Three spinless fermions in a triple well, in one dimension

Three spinless fermions (ħ = m = 1) move in the continuum on the whole line, in the potential v(x) = −4.5 exp(−(x + 2.5)²) − 4 exp(−(x + 0.5)²) − 5 exp(−(x − 2.5)²). They have the Gaussian repulsion w(r) = 0.5 exp(−4r²). E is the lowest level, and E′ the second level.

Bounds, including those on v, orbital energies and Onsager's cost, are rounded outwards (lower ones down, upper ones up). Gaps come from the printed numbers.

Cutting the line at ±8 with Neumann conditions can only lower E, and v ≥ −0.001 outside. With one, two or three particles out there, their repulsion dropped and the rest bounded as below, the energy is at least −7.181 − 0.001 = −7.182, −3.616 − 2 × 0.001 = −3.618 or −3 × 0.001 = −0.003. So a lower bound for |x| < 8 holds on the whole line, up to −7.182.

Inside the cuts, orbitals 1 to 5 have energies of at least −3.61575, −3.56501, −2.89202, −1.53542, −1.25634. Dropping w gives E ≥ −3.61575 − 3.56501 − 2.89202 = −10.07278.

Onsager: w is positive definite, so the three particles with countercharges 0.6, 0.5 and 0.6 at −2.5, −0.5 and 2.5 have energy ≥ 0, self-terms included. In place of their repulsion, v gains 0.6w(|x + 2.5|) + 0.5w(|x + 0.5|) + 0.6w(|x − 2.5|), at a cost of ½(3 + 0.6² + 0.5² + 0.6²)w(0) + 0.3w(2) + 0.3w(3) + 0.36w(5) ≤ 0.993. The new levels inside the cuts give E ≥ −3.435 − 3.414 − 2.729 − 0.993 = −10.571, worse than dropping w.

A preliminary trial state gives E ≤ −10.06. Bazley's inequality w ≥ P[P(w + c)⁻¹P]⁻¹P − c holds for any projection P and shift c > 0. If P keeps the orbital products with energy under the cutoff −10.06 + 3c, all others stay at or above −10.06, and a finite matrix gives the bound. Projected singly, the pairs in the orbitals (1,2,3), even or odd under exchange, would trade means for harmonic means:
pair | number | ⟨w⟩ | 1/⟨1/(w + 0.5)⟩ − 0.5
(1,2) odd | 1 | 0.0045037 − 0.0044883 ≈ 0.0000154 | 0.0000122
(1,3) odd | 1 | 0.0018 − 0.0015 ≈ 0.0003 | 0.0002
(2,3) odd | 1 | 0.086 − 0.076 ≈ 0.010 | 0.008
First order is about −10.07278 + 0.0000154 + 0.0003 + 0.010 ≈ −10.062. The cutoff −8.56 keeps two states and gives −10.065. The best trial state's main configurations in the first eight orbitals have these uncertified weights.
orbitals | energy | in that matrix's lowest state | in the best trial state
(1,2,3) | −3.61575 − 3.56501 − 2.89202 = −10.07278 | 1.0000 | 0.9999
all others | – | under 0.0005 | 0.0001

Rayleigh–Ritz with walls at ±8 gives upper bounds, and gaps are relative to w's effect, 0.0103.
c | cutoff | Neumann states | lower | upper | gap | time
0.5 | −8.56 | 2 | −10.0646 | −10.0621 | 24% | 30 ms
1 | −7.06 | 10 | −10.0636 | −10.0623 | 13% | 30 ms
2 | −4.06 | 70 | −10.06293 | −10.06236 | 5.5% | 40 ms
3 | −1.06 | 238 | −10.06271 | −10.06240 | 3.0% | 70 ms
5 | 4.94 | 920 | −10.06255 | −10.06244 | 1.1% | 0.34 s
At the fixed cutoff −1.06, c = 0.15 gives −10.06529, c = 1.5 gives −10.06296, c = 3 gives −10.06271 and c = 3.3 gives only the omitted states' −1.06 − 3 × 3.3 = −10.96. Altogether −10.06255 ≤ E ≤ −10.06244.

The same method encloses the other states.
state | bound without w (inside the cuts) | main orbitals and weight | lower | upper | minus E
second level | −8.71618 | (1,2,4), over 99% | −8.68845 | −8.68816 | [1.37399, 1.37439]
third level | −8.43710 | (1,2,5), over 99% | −8.39415 | −8.39371 | [1.66829, 1.66884]

Other repulsions give:
w | E | E′ − E
0.05 exp(−4r²) | [−10.07172, −10.07170] | [1.35840, 1.35844]
0.125 exp(−4r²) | [−10.07016, −10.07013] | [1.36107, 1.36117]
0.25 exp(−4r²) | [−10.06761, −10.06752] | [1.36538, 1.36569]
0.75 exp(−4r²) | [−10.05802, −10.05739] | [1.38109, 1.38352]